Foreseeing from small pieces where a 2-RDM bound needs help: the valence electrons of BeSe at 1.86 Å

BeSe, with its nuclei 1.86 Å apart along z. We keep 8 electrons in 8 localized RHF/def2-SVP orbitals, and freeze the other 30. Filled in the mean field: 1 = σ(Be–Se), 2 = sp(Se), 3 = πx(Be–Se), 4 = πy(Be–Se). Empty: 5 = sp(Be), 6 = πx*(Be–Se), 7 = πy*(Be–Se), 8 = σ*(Be–Se).

H = Σ h_pq E_pq + ½ Σ (pq|rs)(E_pq E_rs − δ_qr E_ps), where E_pq = a_p†a_q + b_p†b_q, and a and b annihilate up and down electrons. Our bounds are for this finite model, defined by these rounded integrals, with h_pq = h_qp, (pq|rs) = (qp|rs) = (rs|pq) and all others zero. Repulsion integrals under 15 were replaced by their mean field. All energies are in millihartree.
h11 = −3216, h22 = −3069, h33 = −2698, h44 = −2698, h55 = −1781, h66 = −2065, h77 = −2065, h88 = −2250, h12 = −288, h15 = 209, h18 = 358, h25 = −137, h28 = 159, h36 = 280, h47 = 280, h58 = −121
(11|11) = 514, (11|22) = 322, (11|33) = 374, (11|44) = 374, (11|55) = 279, (11|66) = 332, (11|77) = 332, (11|88) = 407, (22|22) = 502, (22|33) = 359, (22|44) = 359, (22|55) = 180, (22|66) = 257, (22|77) = 257, (22|88) = 324, (33|33) = 369, (33|44) = 332, (33|55) = 220, (33|66) = 289, (33|77) = 270, (33|88) = 330, (44|44) = 369, (44|55) = 220, (44|66) = 270, (44|77) = 289, (44|88) = 330, (55|55) = 428, (55|66) = 316, (55|77) = 316, (55|88) = 260, (66|66) = 334, (66|77) = 304, (66|88) = 305, (77|77) = 334, (77|88) = 305, (88|88) = 357
(13|13) = 53, (14|14) = 53, (15|15) = 17, (16|16) = 20, (17|17) = 20, (18|18) = 69, (23|23) = 49, (24|24) = 49, (26|26) = 28, (27|27) = 28, (28|28) = 34, (34|34) = 19, (36|36) = 61, (38|38) = 19, (47|47) = 61, (48|48) = 19, (56|56) = 32, (57|57) = 32, (67|67) = 15, (68|68) = 31, (78|78) = 31
(11|12) = 16, (11|15) = −52, (11|18) = −39, (11|28) = −58, (22|12) = 22, (22|15) = −24, (22|18) = −70, (22|25) = 50, (22|28) = 29, (22|36) = −90, (22|47) = −90, (33|12) = 24, (33|15) = −27, (33|18) = −45, (33|25) = 22, (33|28) = −24, (33|36) = −51, (33|47) = −41, (44|12) = 24, (44|15) = −27, (44|18) = −45, (44|25) = 22, (44|28) = −24, (44|36) = −41, (44|47) = −51, (55|15) = 19, (55|18) = 37, (55|25) = −29, (55|28) = −32, (55|36) = 57, (55|47) = 57, (55|58) = −15, (66|18) = 20, (66|28) = −33, (66|36) = 28, (66|47) = 22, (77|18) = 20, (77|28) = −33, (77|36) = 22, (77|47) = 28, (88|15) = −30, (88|18) = −27, (88|28) = −32
(12|18) = −23, (12|36) = −19, (12|47) = −19, (13|23) = 26, (13|26) = −26, (13|68) = 32, (14|24) = 26, (14|27) = −26, (14|78) = 32, (16|38) = 16, (16|56) = 15, (16|68) = 17, (17|48) = 16, (17|57) = 15, (17|78) = 17, (18|25) = −15, (18|36) = 48, (18|47) = 48, (23|26) = −33, (24|27) = −33, (25|36) = −20, (25|47) = −20, (26|68) = −16, (27|78) = −16, (36|47) = 47, (56|68) = 16, (57|78) = 16

We want to raise a lower bound on the energy E of the lowest singlet. In a large molecule, trying every condition would be too slow. Can small pieces of it, as in the method of increments, tell us which to add? The variational 2-RDM (two-electron reduced density matrix) lower bound, or bootstrap, is a semidefinite program. Its unknowns are the one- and two-body moments (expectation values), and it minimizes ⟨H⟩ under conditions that the true state meets. The moments that it finds, the minimizer, need not be those of any state. They can be taken real, and averaged over spin rotations and the changes of orbitals' signs that leave H unchanged. We start with the sum rules ⟨N⟩ = 8, ⟨E_pq N⟩ = 8⟨E_pq⟩ and ⟨S²⟩ = 0, and with ⟨O†O⟩ ≥ 0 for every O that removes two electrons (the P condition), adds two (Q) or moves one (G). At each step we try several further conditions, and keep the cheapest that gains at least half as much as the best.

For orbital 1, say, α1 = a1†a1, β1 = b1†b1, α1′ = 1 − α1, n1 = E11, m1 = 2 − n1, S1 is its spin, and z1, s1 and d1 project on zero, single and double occupation. A configuration lists the number of electrons in each orbital. The upper bound comes from a truncated configuration-interaction (CI) trial state, here multireference CISD (up to two electrons moved from 22220000 or 22110110), at −13622.531. Its main configurations, with their weights rounded down, are 22220000 92.8%, 22110110 1.7%, 22020200 0.76%, 22200020 0.76%, 12120101 0.51%, 12210011 0.51%. We build several such states with the help of full CI, which is affordable here, and pick one with a small error. Full CI also guides the search, by showing how much is left to gain. Numbers are computed in floating point unless they are called proved. Proved bounds are rounded outwards. Unproved energies and gains can be off by 1 in their last digit, as we round them so that they add up. Working uses the printed numbers, an expectation value given without working uses the unrounded moments, and a 0 may be a small number rounded.

We group each empty orbital with the filled one with which it has the largest exchange integral (pq|pq), which gives {1,5,8}, {2}, {3,6} and {4,7}. A piece is a few of these groups, with the other orbitals frozen at their mean-field occupations. P, Q and G are exact for two electrons or two holes, so the error starts with pairs of groups. We compare them with the lowest singlet of each such piece that has two to four empty orbitals.
piece | filled orbitals | largest integral that excites both | gap
{1,2,5,8} | σ(Be–Se) and sp(Se) | (18|25) = −15 | 0.133
{1,3,5,6,8} | σ(Be–Se) and πx(Be–Se) | (18|36) = 48 | 0.625
{1,4,5,7,8} | σ(Be–Se) and πy(Be–Se) | (18|47) = 48 | 0.625
{3,4,6,7} | πx(Be–Se) and πy(Be–Se) | (36|47) = 47 | 0.466
If these errors simply added, the whole bound's would be 1.849.

Step 1. P, Q and G give −13631.925, which leaves a gap of 9.394. We show a few of the moments, rounded, in units of 10⁻⁴. We mostly pick ones that differ a lot from the trial state's, or that a test below depends on.
moment | meaning | trial state | minimizer
d6 | πx*(Be–Se) doubly occupied | 97 | 169
n5 | electrons in sp(Be) | 145 | 724
z2 | sp(Se) empty | 18 | 73
S2·S5 | spin correlation of sp(Se) and sp(Be) | −76 | −144
S3·S5 | spin correlation of πx(Be–Se) and sp(Be) | 4 | −138
S6·S7 | spin correlation of πx*(Be–Se) and πy*(Be–Se) | 5 | 77
E63 | an electron from πx(Be–Se) to πx*(Be–Se) | 398 | 242
Against the trial state, the minimizer changes the terms of H that move no electrons by +33.26. Among the others, it saves most on moving an electron from πx(Be–Se) to πx*(Be–Se) (−6.12), then an electron from πy(Be–Se) to πy*(Be–Se) (−6.12), then an electron from sp(Be) to σ*(Be–Se) (−5.00).
With K = n5 + n6 + n7 + n8 electrons excited, ⟨K(K − 1)⟩/⟨K⟩ would be 1 for double excitations alone. It is 0.99 in the trial state and 1.51 in the minimizer, whose excitations come in larger bunches.

To find the numbered tests, we scan thousands of simple inequalities at the minimizer, and pick a few that it breaks, favouring short ones with a large estimated gain.

(1) W = S3·S6 − S6·S7 vanishes unless πx*(Be–Se) has an unpaired electron. If only orbital 3 has one too, W ≥ −¾, and if only 7 has, W ≥ −¼. If both have, W is 0 in the quartet and ±½√3 in the doublets. So, rounding down, W ≥ −⅞ s6.
⟨⅞ s6 + S3·S6 − S6·S7⟩ = ⅞(292) + (−222) − 77 = −43.5, which is impossible. The trial state gives 53.

(2) The spin of sp(Be) can couple to sp(Se) only while that holds one electron, and S2·S5 is −¾ in a singlet and ¼ in a triplet. So S2·S5 ≥ −¾ s2.
⟨¾ s2 + S2·S5⟩ = ¾(170) + (−144) = −16.5, which is impossible. The trial state gives 18.2.

Erdahl's T1 condition is ⟨O†O + OO†⟩ ≥ 0 for any sum O of products of three annihilators. The three-body terms cancel. T2 is like T1, but for products of a creator followed by two annihilators. Braces limit O to some orbitals. Doublet or quartet limits O to that spin. We can ask that a few orbitals have a positive reduced density matrix, with only the electron numbers and spins that the other orbitals can complete. Its higher moments are new unknowns, shared with any other condition on those orbitals.
A condition's cost is its number of Lagrange multipliers: one for an equation or inequality, and r(r + 1)/2 for each spin block with r rows, which makes 6304 for P, Q and G. Its gain is the rise in the bound when we add it and solve again. Its gain in its piece is defined in the same way, for the piece made of its own orbitals, with the conditions kept so far that lie there.
condition | cost | gain in its piece | gain
quartet T2 on {1,2,5,8} | 300 | 0.129 | 0.672
quartet T2 on {3,4,6,7} | 300 | 0.083 | 0.627
T1 on {1,3,5,6,8} | 875 | 0.432 | 0.310
T1 on {1,4,5,7,8} | 875 | 0.432 | 0.310
density matrix of {1,2,5,8} | 945 | 0.133 | 1.750
density matrix of {3,4,6,7} | 945 | 0.466 | 0.916
quartet T2 on {1,3,5,6,8} | 1275 | 0.490 | 0.658
quartet T2 on {1,4,5,7,8} | 1275 | 0.490 | 0.658
We keep the density matrix of {1,2,5,8}, and the gap falls to 7.644.

Step 2.
moment | meaning | trial state | minimizer
d6 | πx*(Be–Se) doubly occupied | 97 | 162
d7 | πy*(Be–Se) doubly occupied | 97 | 162
n5 | electrons in sp(Be) | 145 | 645
S3·S5 | spin correlation of πx(Be–Se) and sp(Be) | 4 | −133
E63 | an electron from πx(Be–Se) to πx*(Be–Se) | 398 | 272
⟨K(K − 1)⟩/⟨K⟩ is 1.40, against 0.99 in the trial state.

The negative eigenvalues of the whole T1 matrix, over spin orbitals, add up to −1722 in those units, with most weight on products of the orbitals 348 (6%), 346 (4%), 347 (4%) and 137 (4%). Those of T2 add up to −7016, led by 6†36 (3%), 7†47 (3%), 6†47 (3%) and 7†36 (3%).

(3) This tests the amplitude for moving two electrons from πy(Be–Se) and πx*(Be–Se) to πx(Be–Se) and πy*(Be–Se) with the T2 operators u = b6†a4a6, v = b6†a3a7 and w = b7†a3a6, writing (u,v) for ⟨u†v + vu†⟩.
(u,u) = ⟨α4α6β6′ + α4′α6′β6⟩ = ⟨α6 − α4′α6 + α4′β6 − α6β6⟩ = 313 − 116 + 71 − 162 = 106
(v,v) = ⟨α3β6′α7 + α3′β6α7′⟩ = ⟨α7 + α3′β6 − α3′α7 − β6α7⟩ = 313 + 157 − 116 − 73 = 281
(w,w) = ⟨α3α6β7′ + α3′α6′β7⟩ = ⟨α6 − α3′α6 + α3′β7 − α6β7⟩ = 313 − 305 + 71 − 73 = 6
(u,v) = ⟨a3†a7†a6a4⟩ = −193
(u,w) = ⟨−a4†b7†b6a3⟩ = −46
(v,w) = ⟨−a7†b7†b6a6⟩ = 23
For O = 3u + 2v + 2w, (O,O) = 9(106) + 4(281) + 4(6) + 12(−193) + 12(−46) + 8(23) = −582, which is impossible. The trial state gives 219.

(4) W = 3 S4·S7 − 5 S6·S7 vanishes unless πy*(Be–Se) has an unpaired electron. If only orbital 4 has one too, W ≥ −9/4, and if only 6 has, W ≥ −5/4. If both have, W is −½ in the quartet and −3 or 4 in the doublets. So W ≥ −3 s7.
⟨3 s7 + 3 S4·S7 − 5 S6·S7⟩ = 3(302) + 3(−222) − 5(77) = −145, which is impossible. The trial state gives 266.

condition | cost | gain in its piece | gain
quartet T2 on {1,2,5,8} | 300 | 0.000 | 0.000
quartet T2 on {3,4,6,7} | 300 | 0.083 | 0.521
T1 on {1,3,5,6,8} | 875 | 0.432 | 0.136
T1 on {1,4,5,7,8} | 875 | 0.432 | 0.136
density matrix of {3,4,6,7} | 945 | 0.466 | 0.770
T1 on {1,2,4,5,7,8} | 2695 | 0.739 | 0.467
The last addition has cut the gain of quartet T2 on {1,2,5,8} from 0.672 to 0.000. We keep quartet T2 on {3,4,6,7}, and the gap falls to 7.123.

Step 3.
moment | meaning | trial state | minimizer
n5 | electrons in sp(Be) | 145 | 504
S3·S5 | spin correlation of πx(Be–Se) and sp(Be) | 4 | −84
S4·S5 | spin correlation of πy(Be–Se) and sp(Be) | 4 | −84
E63 | an electron from πx(Be–Se) to πx*(Be–Se) | 398 | 279
E74 | an electron from πy(Be–Se) to πy*(Be–Se) | 398 | 279
⟨K(K − 1)⟩/⟨K⟩ is 1.31, against 0.99 in the trial state.

T2′ extends T2 by letting each of its two squares add its own single annihilators, on any of the same orbitals, to O.
From here on, if no candidate gains much, we also try T2′ on one or two pieces of three groups, which we pick by an estimate on the whole molecule.
condition | cost | gain in its piece | gain
quartet T2 on {1,2,5,8} | 300 | 0.000 | 0.000
T1 on {1,4,5,7,8} | 875 | 0.432 | 0.082
density matrix of {3,4,6,7} | 945 | 0.382 | 0.249
quartet T2 on {1,3,5,6,8} | 1275 | 0.490 | 0.230
quartet T2 on {2,3,4,6,7} | 1275 | 0.030 | 0.001
T1 on {1,2,3,5,6,8} | 2695 | 0.739 | 0.287
T2′ on {1,2,3,5,6,8} | 30201 | 1.432 | 0.985
T2′ on {1,2,4,5,7,8} | 30201 | 1.432 | 0.985
We keep T2′ on {1,2,3,5,6,8}, and the gap falls to 6.138.

Step 4.
moment | meaning | trial state | minimizer
m4 | holes in πy(Be–Se) | 487 | 720
n5 | electrons in sp(Be) | 145 | 431
S4·S5 | spin correlation of πy(Be–Se) and sp(Be) | 4 | −80
E63 | an electron from πx(Be–Se) to πx*(Be–Se) | 398 | 276
E74 | an electron from πy(Be–Se) to πy*(Be–Se) | 398 | 317
Against the trial state, the minimizer changes the terms of H that move no electrons by +21.62. Among the others, it saves most on moving an electron from πy(Be–Se) to πy*(Be–Se) (−3.69), then an electron from πx(Be–Se) to πx*(Be–Se) (−3.60), then an electron from σ(Be–Se) to sp(Se) (−3.04).
⟨K(K − 1)⟩/⟨K⟩ is 1.25, against 0.99 in the trial state.

The negative eigenvalues of T1 add up to −730, led by 348 (13%), 148 (6%), 248 (5%) and 247 (5%). Those of T2 add up to −3129, led by 7†48 (5%), 7†38 (5%), 6†48 (4%) and 7†47 (3%).

condition | cost | gain in its piece | gain
density matrix of {3,4,6,7} | 945 | 0.382 | 0.215
quartet T2 on {1,3,5,6,8} | 1275 | 0.490 | 0.000
quartet T2 on {1,2,3,5,6,8} | 4095 | 0.000 | 0.000
quartet T2 on {1,2,4,5,7,8} | 4095 | 0.774 | 0.413
T2′ on {1,4,5,7,8} | 10455 | 0.620 | 0.406
T2′ on {2,3,4,6,7} | 10455 | 0.389 | 0.031
T2′ on {1,2,4,5,7,8} | 30201 | 1.432 | 0.953
We keep T2′ on {1,2,4,5,7,8}, and the gap falls to 5.185.

At two of the four steps, a condition with the largest gain in its piece also gained most in the whole. These four additions cost 61647. Leaving out each addition in turn would lose 0.072, 0.055, 0.953 and 0.953. For comparison, P, Q and G would leave 5.507 with all of T1 at a cost of 15792, or 2.019 with all of T2′ at a cost of 164856.

For the conditions that we kept, the Lagrange multipliers write H as a constant plus terms with nonnegative expectation values (a sum-of-squares certificate, too long to print). Rounding them and the trial state, checking in exact arithmetic and rounding the result outwards proves −13627.716 ≤ E ≤ −13622.530.
Evaluating the certificate in the trial state shows where the remaining gap is, rounded so as to add up: 0.595 in P, 0.311 in Q, 2.382 in G, 0.140 in the density matrix of {1,2,5,8}, 0.105 in quartet T2 on {3,4,6,7}, 0.826 in T2′ on {1,2,3,5,6,8} and 0.826 in T2′ on {1,2,4,5,7,8}. Full CI gives −13624.160, so 1.629 of the gap is the trial state's own error.